Is the CCSD density matrix that of any state? Mercaptosilylene (HSiSH) with Si–S at 3.1 Å, (10e, 9o)

The model geometry is planar Cs, with these bond lengths in Å: Si–S 2.13; Si–H1 1.53; S–H2 1.35. Angles: H1–Si–S 89°, H2–S–Si 98°. Dihedral: H1–Si–S–H2 180°. From there Si–S is set to 3.1 Å, the pieces moving rigidly. H is the Coulomb Hamiltonian of 10 electrons in the 9 natural orbitals of a ¹A′ CASSCF/cc-pVDZ solution, with 11 inner orbitals (9 a′, 2 a″) kept full. This finite model is defined by its integrals in double precision, and its lower bounds say nothing about the continuum.

Orbitals (Cs labels; main atomic weights):
1 (a″): S 3pπ
2 (a′): σ(Si–H1); H1 1s 49%, Si 3s 27%
3 (a′): σ(S–H2); S 3p 55%, H2 1s 42%
4 (a′): on Si; Si 3s 58%, Si 3p 29%
5 (a′): σ(Si–S); S 3p 61%, Si 3p 35%
6 (a′): σ*(Si–S); Si 3p 64%, S 3p 31%
7 (a″): Si 3pπ
8 (a′): σ*(Si–H1, S–H2); H2 1s 28%, H1 1s 21%, Si 3p 20%
9 (a′): σ*(Si–H1, S–H2); Si 3p 24%, H2 1s 24%, H1 1s 23%

The determinant Φ with occupations |222220000⟩ lies at −687.5210 hartree. E is H's lowest singlet eigenvalue, in millihartree (mEh) from there, and −E will be called the correlation energy. Which positivity conditions do the CCSD moments break, and does that take the CCSD energy below E?

Energy bounds are rounded outwards (lower ones down, upper ones up), and the Hartree–Fock, MP2, CCSD and CCSD(T) energies towards E. The bounds' gaps, and the percentages that follow, come from the printed numbers.

⟨H⟩ is linear in the one- and two-electron density matrices (the moments), so its minimum under conditions that every state obeys is a lower bound, here certified in interval arithmetic. The minimizing moments are called the optimum. With annihilators a, occupations n = a†a and their total N, ⟨B†B⟩ ≥ 0 for any linear combination B of monomials aa (D), a†a† (Q) or a†a (G). For aaa (T1) or a†aa (T2), the three-electron terms cancel in ⟨B†B + BB†⟩ ≥ 0. The moments are spin-invariant, and obey the sum rules ⟨X(N − 10)⟩ = ⟨XS_z⟩ = 0 for X = 1 or a†a.

Full CI (2,744 ¹A′ functions) gives a state Ψ with the leading weights |222220000⟩ 0.870, |222202000⟩ 0.050, |222020200⟩ 0.019, |122211100⟩ 0.011, |222110200⟩ 0.0087, |220220011⟩ 0.0049. Ψ proves E ≤ −86.951 and is numerically exact, so a lower bound's gap to that is its own slack. MP2, CCSD (iterated from the CISD amplitudes) and CCSD(T) are floating-point values for the same H, on the restricted Hartree–Fock solution that Φ relaxes to. Its HOMO–LUMO gap is 0.36 hartree. In mEh from Φ, it lies at −1.877, MP2 at −53.354, CCSD at −84.720 and CCSD(T) at −85.957.

The CCSD moments are symmetrized matrix elements between its left (Λ) and right states. They obey the sum rules and give its energy, but since the two states differ, squares need not be positive. Like the optima, they are uncertified. In this selection, n with no arrow counts both spins, and S is an orbital's spin.
rounded mean of | Ψ | CCSD | DQG+T1+T2 | DQG
n₁ | 1.983 | 1.995 | 1.982 | 1.963
n₂ | 1.979 | 1.979 | 1.979 | 1.972
n₃ | 1.975 | 1.975 | 1.975 | 1.971
n₄ | 1.932 | 1.933 | 1.931 | 1.917
n₅ | 1.859 | 1.869 | 1.859 | 1.850
n₆ | 0.139 | 0.129 | 0.140 | 0.156
n₇ | 0.082 | 0.069 | 0.083 | 0.108
n₈ | 0.026 | 0.026 | 0.026 | 0.032
n₉ | 0.025 | 0.025 | 0.026 | 0.031
a†₆↑a†₆↓a₅↓a₅↑ | −0.218 | −0.225 | −0.218 | −0.209
a†₇↑a†₇↓a₄↓a₄↑ | −0.142 | −0.144 | −0.142 | −0.154
a†₈↑a†₈↓a₃↓a₃↑ | −0.057 | −0.057 | −0.058 | −0.062
S₁·S₇ | −0.011 | −0.003 | −0.012 | −0.020
S₄·S₅ | −0.009 | −0.009 | −0.009 | −0.007

An eigenvalue is the least value of a condition's mean square over B with coefficients of norm 1. For the CCSD moments:
condition | eigenvalue | its operator B
D | −0.00027 | 0.78 a₇↓a₇↑ − 0.57 a₆↓a₆↑ − 0.11 a₅↓a₅↑ + …
Q | −0.00028 | 0.63 a†₅↑a†₅↓ + 0.39 a†₄↑a†₅↓ − 0.39 a†₄↓a†₅↑ − 0.31 a†₄↑a†₄↓ + 0.19 a†₂↑a†₄↓ + …
G | −0.00061 | 0.68 a†₁↑a₇↑ + 0.68 a†₁↓a₇↓ + 0.17 a†₅↑a₆↑ + 0.17 a†₅↓a₆↓ + …
T1 | −0.00038 | 0.68 a₇↓a₆↑a₁↑ − 0.64 a₇↑a₆↑a₁↓ − 0.16 a₇↓a₇↑a₅↑ − 0.15 a₈↑a₆↑a₃↓ − 0.14 a₉↑a₆↑a₃↓ + …
T2 | −0.0010 | 0.45 n₆↑a₅↑ + 0.39 n₆↓a₅↑ + 0.29 n₄↓a₄↑ − 0.26 a†₅↓a₆↓a₆↑ + 0.23 n₇↓a₅↑ + …

CCSD violates D, for example on orbitals 1 [S 3pπ], 5 [σ(Si–S)], 6 [σ*(Si–S)] and 7 [Si 3pπ]. Take B₁ = a₅↑a₁↑ and B₂ = a₇↑a₆↑.
rounded mean of | Ψ | CCSD
B₁†B₁ = n₁↑n₅↑ | 0.92499 | 0.93264
B₂†B₂ = n₆↑n₇↑ | 0.00644 | 0.00070
B₁†B₂ = a†₁↑a†₅↑a₇↑a₆↑ | −0.04600 | −0.02626
In the last column the cross term's size exceeds the Cauchy–Schwarz limit √(0.93264×0.00070) = 0.02555. For B = B₁ + 32B₂, ⟨B†B⟩ = 0.93264 + 1024×0.00070 − 64×0.02626 = −0.03120, against 4.57555 in Ψ.

CCSD violates Q, for example on orbitals 1 [S 3pπ], 5 [σ(Si–S)], 6 [σ*(Si–S)] and 7 [Si 3pπ]. Take B₁ = a†₆↑a†₇↑ and B₂ = a†₁↑a†₅↑.
rounded mean of | Ψ | CCSD
B₁†B₁ = (1−n₆↑)(1−n₇↑) = 1 − n₆↑ − n₇↑ + n₆↑n₇↑ | 0.89584 | 0.90170
B₂†B₂ = (1−n₁↑)(1−n₅↑) = 1 − n₁↑ − n₅↑ + n₁↑n₅↑ | 0.00409 | 0.00073
B₁†B₂ = a₇↑a₆↑a†₁↑a†₅↑ = a†₁↑a†₅↑a₇↑a₆↑ | −0.04600 | −0.02626
In the last column the cross term's size exceeds the Cauchy–Schwarz limit √(0.90170×0.00073) = 0.02566. For B = B₁ + 31B₂, ⟨B†B⟩ = 0.90170 + 961×0.00073 − 62×0.02626 = −0.02489, against 1.97433 in Ψ.

CCSD violates G, for example on orbitals 1 [S 3pπ], 5 [σ(Si–S)], 6 [σ*(Si–S)] and 7 [Si 3pπ]. Take B₁ = a†₆↑a₁↓, B₂ = a†₇↑a₅↓ and B₃ = a†₁↑a₆↓.
rounded mean of | Ψ | CCSD
B₁†B₁ = n₁↓(1−n₆↑) = n₁↓ − n₁↓n₆↑ | 0.926979 | 0.934356
B₂†B₂ = n₅↓(1−n₇↑) = n₅↓ − n₅↓n₇↑ | 0.901147 | 0.906563
B₃†B₃ = (1−n₁↑)n₆↓ = n₆↓ − n₁↑n₆↓ | 0.005241 | 0.001410
B₁†B₂ = a†₁↓a₆↑a†₇↑a₅↓ = −a†₁↓a†₇↑a₆↑a₅↓ | −0.002229 | −0.001359
B₁†B₃ = a†₁↓a₆↑a†₁↑a₆↓ = −a†₁↑a†₁↓a₆↓a₆↑ | 0.013519 | 0.013728
B₂†B₃ = a†₅↓a₇↑a†₁↑a₆↓ = a†₁↑a†₅↓a₇↑a₆↓ | −0.052414 | −0.033326
For B = B₁ − 3B₂ − 78B₃, the last column gives ⟨B†B⟩ = 0.934356 + 9×0.906563 + 6084×0.001410 + 6×0.001359 − 156×0.013728 − 468×0.033326 = −0.058119, against 14.298204 in Ψ.

CCSD violates T1, for example on orbitals 1 [S 3pπ], 5 [σ(Si–S)], 6 [σ*(Si–S)], 7 [Si 3pπ] and 8 [σ*(Si–H1, S–H2)]. Take B₁ = a₈↑a₇↑a₆↑, B₂ = a₈↑a₇↑a₅↑ and B₃ = a₈↑a₆↑a₁↑ (braces are anticommutators).
rounded mean of | Ψ | CCSD
{B₁†, B₁} = n₆↑n₇↑n₈↑ + (1−n₆↑)(1−n₇↑)(1−n₈↑) = 1 − n₆↑ − n₇↑ − n₈↑ + n₆↑n₇↑ + n₆↑n₈↑ + n₇↑n₈↑ | 0.88429 | 0.88881
{B₂†, B₂} = n₅↑n₇↑n₈↑ + (1−n₅↑)(1−n₇↑)(1−n₈↑) | 0.05783 | 0.05900
{B₃†, B₃} = n₁↑n₆↑n₈↑ + (1−n₁↑)(1−n₆↑)(1−n₈↑) | 0.00479 | 0.00148
{B₁†, B₂} = [n₇↑n₈↑ − (1−n₇↑)(1−n₈↑)]a†₆↑a₅↑ = −(1 − n₇↑ − n₈↑)a†₆↑a₅↑ | 0.00278 | 0.01229
{B₁†, B₃} = −[n₆↑n₈↑ − (1−n₆↑)(1−n₈↑)]a†₇↑a₁↑ = (1 − n₆↑ − n₈↑)a†₇↑a₁↑ | 0.01014 | −0.01361
{B₂†, B₃} = [n₈↑ + (1−n₈↑)]a†₅↑a†₇↑a₆↑a₁↑ = a†₅↑a†₇↑a₆↑a₁↑ | 0.01468 | 0.00872
For B = B₁ − 7B₂ + 44B₃, the last column gives ⟨B†B + BB†⟩ = 0.88881 + 49×0.05900 + 1936×0.00148 − 14×0.01229 − 88×0.01361 − 616×0.00872 = −0.09617, against 4.80192 in Ψ.

CCSD violates T2, for example on orbitals 1 [S 3pπ], 5 [σ(Si–S)], 6 [σ*(Si–S)] and 7 [Si 3pπ]. Take B₁ = a†₇↓a₅↑a₁↑, B₂ = a†₁↓a₇↑a₆↑, B₃ = a†₁↓a₇↑a₅↑ and B₄ = a†₁↓a₆↑a₁↑, with {B₁†, B₂} = 0.
rounded mean of | Ψ | CCSD
{B₁†, B₁} = n₁↑n₅↑(1−n₇↓) + (1−n₁↑)(1−n₅↑)n₇↓ = n₇↓ + n₁↑n₅↑ − n₁↑n₇↓ − n₅↑n₇↓ | 0.89722 | 0.90484
{B₂†, B₂} = (1−n₁↓)n₆↑n₇↑ + n₁↓(1−n₆↑)(1−n₇↑) | 0.89306 | 0.90066
{B₃†, B₃} = (1−n₁↓)n₅↑n₇↑ + n₁↓(1−n₅↑)(1−n₇↑) | 0.05431 | 0.05820
{B₄†, B₄} = n₁↑(1−n₁↓)n₆↑ + (1−n₁↑)n₁↓(1−n₆↑) | 0.00839 | 0.00253
{B₁†, B₃} = [n₅↑ + (1−n₅↑)]a†₁↑a†₁↓a₇↓a₇↑ = a†₁↑a†₁↓a₇↓a₇↑ | −0.01535 | −0.00902
{B₁†, B₄} = [n₁↑ + (1−n₁↑)]a†₁↓a†₅↑a₇↓a₆↑ = a†₁↓a†₅↑a₇↓a₆↑ | −0.05241 | −0.03333
{B₂†, B₃} = [(1−n₁↓)n₇↑ − n₁↓(1−n₇↑)]a†₆↑a₅↑ = −(n₁↓ − n₇↑)a†₆↑a₅↑ | 0.00555 | 0.01191
{B₂†, B₄} = −[(1−n₁↓)n₆↑ − n₁↓(1−n₆↑)]a†₇↑a₁↑ = (n₁↓ − n₆↑)a†₇↑a₁↑ | 0.01169 | −0.01395
{B₃†, B₄} = [(1−n₁↓) + n₁↓]a†₅↑a†₇↑a₆↑a₁↑ = a†₅↑a†₇↑a₆↑a₁↑ | 0.01468 | 0.00872
For B = 2B₁ + B₂ − 7B₃ + 47B₄, the last column gives ⟨B†B + BB†⟩ = 4×0.90484 + 0.90066 + 49×0.05820 + 2209×0.00253 + 28×0.00902 − 188×0.03333 − 14×0.01191 − 94×0.01395 − 658×0.00872 = −0.26869, against 7.61508 in Ψ.

The lower bounds L are:
conditions | L | gap over −E | seconds
DQ | −1235.236 | 1321% | 0.9
DQG | −98.472 | 13% | 1.0
DQG+T1 | −90.541 | 4.1% | 2.1
DQG+T1+T2 | −87.178 | 0.26% | 19
Each comes with an identity ⟨H⟩ − L = a sum of squares, which holds for any moments that obey the sum rules. Split by condition, the certificates found give, in mEh:
certificate | moments | D | Q | G | T1 | T2 | rounding | ⟨H⟩ − L
DQ | Ψ | 17.665 | 1130.619 | – | – | – | 0.001 | 1148.285
DQ | CCSD | 17.341 | 1133.175 | – | – | – | 0.000 | 1150.516
DQG | Ψ | 0.757 | 2.639 | 8.125 | – | – | 0.000 | 11.521
DQG | CCSD | 0.731 | 3.544 | 9.477 | – | – | 0.000 | 13.752
DQG+T1 | Ψ | 0.040 | 0.579 | 1.207 | 1.764 | – | 0.000 | 3.590
DQG+T1 | CCSD | 0.072 | 1.308 | 2.347 | 2.094 | – | 0.000 | 5.821
DQG+T1+T2 | Ψ | 0.011 | 0.022 | 0.029 | 0.002 | 0.162 | 0.001 | 0.227
DQG+T1+T2 | CCSD | 0.034 | 0.108 | 0.187 | 0.014 | 2.114 | 0.001 | 2.458

CCSD is at least 2.231 mEh above E (about 2.6% of −E), although no state has its moments. CCSD(T) is at least 0.994 mEh above E (about 1.1% of −E). MP2 is at least 33.597 mEh above E (about 39% of −E).